Consistent marginals for the spin-½ Ising chain with a field along z and a field along x

Each site n ∈ ℤ has a spin Sₙ of length ½ (ħ = 1), and

H = Σₙ [SˣₙSˣₙ₊₁ − 0.5 (Sᶻₙ + Sˣₙ)].

Bound the ground-state energy per site, e, by requiring a cluster's density matrix to look translation invariant.

Gaps and percentages come from the printed, rounded numbers, unless stated otherwise.

On S₁S₂S₃, sharing each term equally among its copies gives

K = (1/2) (Sˣ₁Sˣ₂ + Sˣ₂Sˣ₃) − (1/6) (Sᶻ₁ + Sᶻ₂ + Sᶻ₃ + Sˣ₁ + Sˣ₂ + Sˣ₃),

whose translates add up to H. The lowest of the 8 levels of K is −0.39301. So e ≥ −0.3931 (bounds are verified and rounded outwards). Averaged over translations, the true state has the same reduced density matrix (marginal) on S₁S₂ and S₂S₃, and minimizing ⟨K⟩ under that condition raises the bound to −0.3521. To see what matters, each row below requires one more operator to have the same mean on all its copies in the cluster. Each was picked for its gain and simplicity, from up to 13 tried at that step.

operator | copies' means in the previous optimal density matrix | e ≥ | part of the full gain so far
Sˣₙ | 0.42, −0.37, 0.42 | −0.3583 | 85%
Sᶻₙ | 0.395, 0.339, 0.395 | −0.3521 | 100%

The multipliers of these conditions add terms that cancel between translates. Rounded, they give the certificate

K′ = 0.5 Sˣ₁Sˣ₂ + 0.5 Sˣ₂Sˣ₃ − 0.08 Sᶻ₁ − 0.34 Sᶻ₂ − 0.08 Sᶻ₃ − 0.12 Sˣ₁ − 0.26 Sˣ₂ − 0.12 Sˣ₃.

The lowest of the 8 levels of K′ is −0.3538. So e ≥ −0.3538. The last row's −0.3521 uses the multipliers before rounding, in a separate certificate.

On S₁…S₄, equal shares give −0.3595, and equal marginals on S₁S₂S₃ and S₂S₃S₄ give −0.3460.

operator | copies' means in the previous optimal density matrix | e ≥ | part of the full gain so far | lost if only this row is dropped (from unrounded values)
Sˣₙ | 0.20, 0.03, 0.03, 0.20 | −0.3533 | 46% | 76%
Sᶻₙ | 0.406, 0.346, 0.346, 0.406 | −0.3478 | 87% | 52%
SˣₙSˣₙ₊₁ | −0.125, −0.104, −0.125 | −0.3461 | 99% | 13%

Rounded, the multipliers of these conditions give

K″ = 0.24 Sˣ₁Sˣ₂ + 0.52 Sˣ₂Sˣ₃ + 0.24 Sˣ₃Sˣ₄ − 0.02 Sᶻ₁ − 0.23 Sᶻ₂ − 0.23 Sᶻ₃ − 0.02 Sᶻ₄ − 0.06 Sˣ₁ − 0.19 Sˣ₂ − 0.19 Sˣ₃ − 0.06 Sˣ₄.

The lowest of the 16 levels of K″ is −0.34655. So e ≥ −0.3466. The last row's −0.3461 uses the multipliers before rounding, and the full −0.3460 uses all the conditions, in separate certificates.

Matrix-product states of bond dimension χ give e ≤ −0.3400 (χ = 2) and −0.3401 (χ = 4 to 32). The best product state found has −0.3273, so the correlation energy is about 0.0128. The table's three lower bounds impose no condition, equal means for the terms of H, and equal marginals. The gap from the third to −0.3401 is given relative to the correlation energy.

cluster | states | no condition | terms of H | marginals | gap | time
S₁S₂ | 4 | −0.371 | −0.371 | −0.371 | 241% | 0.4 s
S₁S₂S₃ | 8 | −0.3931 | −0.3521 | −0.3521 | 94% | 0.02 s
S₁…S₄ | 16 | −0.3595 | −0.3461 | −0.3460 | 46% | 0.02 s
S₁…S₅ | 32 | −0.369 | −0.3436 | −0.3432 | 24% | 0.04 s
S₁…S₆ | 64 | −0.355 | −0.3423 | −0.3422 | 16% | 0.2 s
S₁…S₇ | 128 | −0.359 | −0.3416 | −0.3413 | 9.4% | 3 s

Hence −0.3413 ≤ e ≤ −0.3401. The lower bound comes from the marginals on S₁…S₇, by a separate certificate that is not printed. On S₁…S₇, operators outside H close 20% of the gap left at −0.3416.

uncertified mean | optimum on 3 spins | on 7 | trial state
SˣₙSˣₙ₊₁ | −0.126 | −0.107 | −0.099
Sᶻₙ | 0.368 | 0.375 | 0.383
Sˣₙ | 0.083 | 0.094 | 0.099

The optimum has entropy under 0.01 bits on S₁S₂S₃ but 0.54 on S₁S₂, a drop that no translation-invariant state can have. On S₁…S₇ the drop is 0.35 bits.

With coefficient g on O = Sˣₙ, equal marginals within S₁…S₆ and freshly optimized trial states with χ ≤ 16 give:

g | e ≥ | e ≤ | product state | gap | ⟨O⟩ at the optimum | in the trial state
−0.25 | −0.3265 | −0.3231 | −0.3158 | 47% | 0.037 | 0.041
−0.5 | −0.3422 | −0.3401 | −0.3273 | 16% | 0.092 | 0.099
−0.75 | −0.37458 | −0.37404 | −0.35374 | 2.7% | 0.170 | 0.174
−1 | −0.428037 | −0.427975 | −0.410079 | 0.35% | 0.257 | 0.258
−1.5 | −0.593601 | −0.593600 | −0.590082 | 0.028% | 0.392 | 0.392